Delsarte–Yudin bounds for 49 particles on the sphere S⁴ with the flat-topped repulsion exp(−r⁸)

N = 49 classical particles lie on the unit sphere in ℝ⁵, and r is the chord between two. The energy E sums exp(−r⁸) over all 1176 pairs, and E₀ is its minimum. Particles may coincide.

Bounds are rounded outwards (lower ones down, upper ones up). Gaps and the slack on the trial come from the printed bounds, and shares of the slack are rounded so that they add up.

Write exp(−r⁸) as f(t), with t = x·y = 1 − r²/2. The zonal polynomials of S⁴ are P₁ = t, P₂ = (5t² − 1)/4, P₃ = (7t³ − 3t)/4, P₄ = (21t⁴ − 14t² + 1)/8, P₅ = (33t⁵ − 30t³ + 5t)/8, … By the addition theorem, each structure factor S_k = 1 + (2/49) Σ_pairs P_k(t) is a sum of squares. For h = Σ c_k P_k,
E = 1200.5 c₀ − 24.5 h(1) + Σ_pairs (f − h) + 24.5 Σ_(k≥1) c_k S_k,
so E₀ ≥ 1200.5 c₀ − 24.5 h(1) if h ≤ f and c₁, c₂, … ≥ 0. Numerically f = 0.137 + 0.459 P₁ + 0.641 P₂ + 0.384 P₃ − 0.166 P₄ − 0.518 P₅ − 0.367 P₆ + … The negative P₄ term rules out h = f.

Linear programs find h, and interval arithmetic proves h ≤ f. The dual optimum (uncertified) gives a particle w partners at each contact point t, and its first negative S_k shows the least degree worth trying next. Up to degree 1 nothing beats h = 0 noticeably.
degree | t (w) with w ≥ 0.01 | f(t) | lower bound | next S_k ≤ −0.002 (k ≤ 20) | seconds
2 | −1 (7.7), 0.166 (40.3) | <10⁻¹², 0.0004 | 0.4 | S₃ = −11 | 0.09
3 | −0.523 (19.4), 0.295 (27.5), 1 (1.1) | <10⁻¹², 0.019, 1 | 39.44 | S₄ = −1.2 | 0.1
4 | −1 (0.18), −0.532 (18.3), 0.268 (28.1), 1 (1.4) | <10⁻¹², <10⁻¹², 0.01, 1 | 41.38 | S₇ = −0.74 | 0.09
7 | −0.691 (3.6), −0.483 (15.4), 0.275 (27.6), 1 (1.4) | <10⁻¹², <10⁻¹², 0.012, 1 | 41.71 | – | 0.1

The best of 300 descents puts the particles on 21 sites, to within r = 0.02: 8 sites holding 3, 12 sites holding 2 and 1 site holding 1. Between sites t runs from −0.657 to 0.339. Its S_k start 0.067, 0.081, 0.18, 0.14, 6.0, 4.1. Its verified energy gives 41.71 ≤ E₀ ≤ 46.59. Relative to the upper bound, the gap is 99% at degree 2, 15% at 3, 11% at 4 and 10% at 7.

A short certificate is exactly
h = 0.0547 + 0.212 P₁ + 0.341 P₂ + 0.288 P₃ + 0.104 P₄,
with h ≤ f proved on 16 subintervals. It has h(1) = 0.9997 against f(1) = 1, so E₀ ≥ 41.17. Its slack on the trial is 5.42. From unrounded values, the S_k supply 49.3% of that, including S₁ (6.4%), S₂ (12.5%), S₃ (23.8%) and S₄ (6.6%). The table shares out the rest, assigning the trial's pairs to the nearest local minimum of f − h.
t | P₁, P₂, P₃, P₄ | f | h | pairs | share of slack
−1 | −1, 1, −1, 1 | <10⁻¹² | −0.0003 | 0 | 0%
−0.534 | −0.534, 0.106, 0.134, −0.161 | <10⁻¹² | −0.0003 | 477 | 15.2%
0.269 | 0.269, −0.16, −0.168, 0.012 | 0.0104 | 0.0103 | 663 | 35.3%
1 | 1, 1, 1, 1 | 1.0000 | 0.9997 | 36 | 0.2%

The same h gives E₀ ≥ 0.02735N² − 0.49985N for every N.
N | lower | trial's sites × occupancy | upper
47 | 36.92 | 8×3 + 10×2 + 3×1 | 43.20
48 | 39.02 | 7×3 + 13×2 + 1×1 | 44.23
49 | 41.17 | 8×3 + 12×2 + 1×1 | 46.59
50 | 43.38 | 9×3 + 11×2 + 1×1 | 49.10
51 | 45.64 | 10×3 + 10×2 + 1×1 | 51.77

Must particles come close? If all pairs have r ≥ r₀, h ≤ f is only needed there, and degree 20 gives E ≥ 42.31 for r₀ = 0.1, E ≥ 44.17 for r₀ = 0.2 and E ≥ 47.59 for r₀ = 0.3. The last exceeds the upper bound, so every ground state has a pair with r < 0.3.